A donor in a parabolic wire

The confinement has ω_x = 0.1 and ω_y = 0.5. In effective atomic units and without spin, H = ½p² + 0.005x² + 0.125y² − 1/r. Enclose E, the lowest level with even parity under x → −x, odd parity under y → −y and even parity under z → −z, in the 3D continuum.

Bounds, including intermediate ones, are rounded outwards (lower ones down, upper ones up), and each ε up to which W ≥ 0 is proved is rounded down. Gaps and percentages come from the printed numbers.

Expanded, H = H₀ − 1/r with H₀ = ½p² + 0.005x² + 0.125y². Its normal modes have Ω = 0.1 along x; Ω = 0.5 along y, with one quantum of 0.5 for the odd parity, and motion along z is free. So its spectrum in the sector starts at E₀ = 0.8.

Dropping the harmonic terms leaves the Coulomb level n = 2, so E ≥ −1/8. Giving 0.235p² to the attraction puts its level n = 2 at −0.125/0.47. Then H₀ − 0.235p² starts at 0.8·√0.53 ≥ 0.5824. Together, E ≥ 0.3164. From above, the trial function r e^(−λr) with nℓ, abs(m) = 2p, 1 has ⟨H⟩ = 0.5λ² − 0.5λ + 0.57/λ², and λ = 1.2 gives E ≤ 0.5159.

To prove E ≥ ε, show that H − ε has no negative eigenvalue. For a share t of the kinetic energy, write H − ε = [t(p² + λ²)/2 − 1/r] + W. The bracket is diagonal in the Sturmians, which are Coulomb functions with the common exponent λ and ⟨1/r⟩ = 1. Its entries are tλn − 1, with n = radial nodes + ℓ + 1, so only the first few are negative. If W ≥ 0, then W ≥ WP(PWP)⁻¹PW for any projector P (Aronszajn), and with P on a few Sturmians that leaves a finite matrix. For one function φ, with w = ⟨s, Wφ⟩ on each Sturmian s, the determinant changes sign, so that one negative eigenvalue is lifted, if ⟨φ, Wφ⟩ + Σw²/(tλn − 1) < 0. Sturmians left out of a table have w = 0.

Take t = 0.332, λ = 1.3 and ε = 0.371. Then H₀ − 0.166p² starts at 0.8·√0.668 ≥ 0.65385. That is at least ε + tλ²/2 = 0.65154, so W ≥ 0. For the single Sturmian φ with nℓ, abs(m) = 2p, 1,
  Wφ = [1.7368/r − 1.216 + 0.005x² + 0.125y²]φ.
The table has each operator's element between s and φ at λ = 1. By scaling, w is their sum with the weights −1.216/1.3 ≈ −0.93538, 0.005/1.3³ ≈ 0.0022758 and 0.125/1.3³ ≈ 0.056896, plus 1.7368 for s = φ.
s (nℓ, abs(m)) | overlap | x² | y² | w | tλn − 1 | w²/(tλn − 1)
2p, 1 | 2 | 3 | 9 | 0.3849 | −0.1368 | −1.083
3p, 1 | −1 | −9/2 | −27/2 | 0.1570 | 0.2948 | 0.08361
4p, 1 | 0 | 9√10/10 | 27√10/10 | 0.4923 | 0.7264 | 0.3336
4f, 3 | 0 | 6 | −6 | −0.3277 | 0.7264 | 0.1478
4f, 1 | 0 | −2√15/5 | −6√15/5 | −0.2680 | 0.7264 | 0.09888
5p, 1 | 0 | −3√5/10 | −9√5/10 | −0.1160 | 1.158 | 0.01162
5f, 3 | 0 | −3√2/2 | 3√2/2 | 0.1159 | 1.158 | 0.01160
5f, 1 | 0 | √30/10 | 3√30/10 | 0.09474 | 1.158 | 0.007751
The last column and ⟨φ, Wφ⟩ = 0.3849 add up to −0.0032 < 0. That lifts the bracket's only negative entry, so E ≥ 0.371.

Now P takes all Sturmians with n ≤ N. The upper bound is Rayleigh–Ritz's in the same shells, with its own λ, and both are checked in interval arithmetic.
N | functions | λ | t | lower | upper | gap/binding | seconds, given λ
2 | 1 | 1.3 | 0.332 | 0.371 | 0.52 | 0.38 | 0.01
3 | 2 | 1.8 | 0.205 | 0.379 | 0.476 | 0.25 | 0.01
4 | 5 | 1.4 | 0.285 | 0.397 | 0.425 | 0.072 | 0.02
6 | 14 | 1.4 | 0.28 | 0.4033 | 0.4113 | 0.020 | 0.01
8 | 30 | 2 | 0.162 | 0.4074 | 0.40925 | 0.0047 | 0.02
11 | 70 | 2 | 0.161 | 0.40840 | 0.408571 | 4.4e-4 | 0.04
15 | 168 | 2 | 0.16 | 0.4085080 | 0.4085164 | 2.1e-5 | 0.07
21 | 440 | 2 | 0.16 | 0.40851393 | 0.40851404 | 2.8e-7 | 0.4
The binding energy obeys 0.39148596 ≤ E₀ − E ≤ 0.39148607, and relative gaps use its lower end. The earlier lower bounds fall short of the best upper one by 136% (free atom), 24% (shared kinetic energy) and 9.6% (one-function projection). For a host like GaAs (mass 0.067, permittivity 12.5) the energy unit is 11.7 meV, so this level lies about 4.58 meV below E₀.

Keeping only the lowest angular momenta, at N = 15 and the same λ, with t searched afresh:
max ℓ | its weight in ψ at N = 21 (uncertified) | lower | upper
1 | 0.9057 | 0.383 | 0.465
3 | 0.0841 | 0.4037 | 0.4174
5 | 0.0089 | 0.4074 | 0.4101
7 | 0.0011 | 0.40825 | 0.40880
9 | 1.5e-4 | 0.408445 | 0.408568

At N = 15 and λ = 2, a small t leaves more Sturmians with tλn < 1, and a large t makes W ≥ 0 fail sooner:
t | 1/(tλ) | W ≥ 0 is proved up to ε = | lower
0.02 | 25.0 | 0.7519 | none found
0.04 | 12.5 | 0.7038 | 0.40827
0.09 | 5.56 | 0.5831 | 0.408490
0.16 | 3.13 | 0.4132 | 0.4085080
0.32 | 1.56 | 0.0196 | 0.019

The best Ritz function's moments (uncertified), with the first trial's in brackets, are ⟨1/r⟩ ≈ 0.499 (0.600), ⟨x²⟩ ≈ 1.92 (1.04), ⟨y²⟩ ≈ 2.56 (3.13) and ⟨z²⟩ ≈ 2.19 (1.04).

Other levels, bounded the same way:
sector | level | lower | upper | level − E ≥ | ≤
even in x, even in y, even in z | 1 | −0.40742 | −0.40741 | −0.81594 | −0.81592
even in x, even in y, odd in z | 1 | 0.08226 | 0.08230 | −0.32626 | −0.32621
odd in x, even in y, even in z | 1 | 0.11163 | 0.11164 | −0.29689 | −0.29687

Varying a factor on the confining frequencies:
factor | E₀ | binding at least | at most
0.3 | 0.24 | 0.25760 | 0.25761
0.7 | 0.56 | 0.34440 | 0.34441
1 | 0.8 | 0.39148 | 0.39149
1.4 | 1.12 | 0.44273 | 0.44274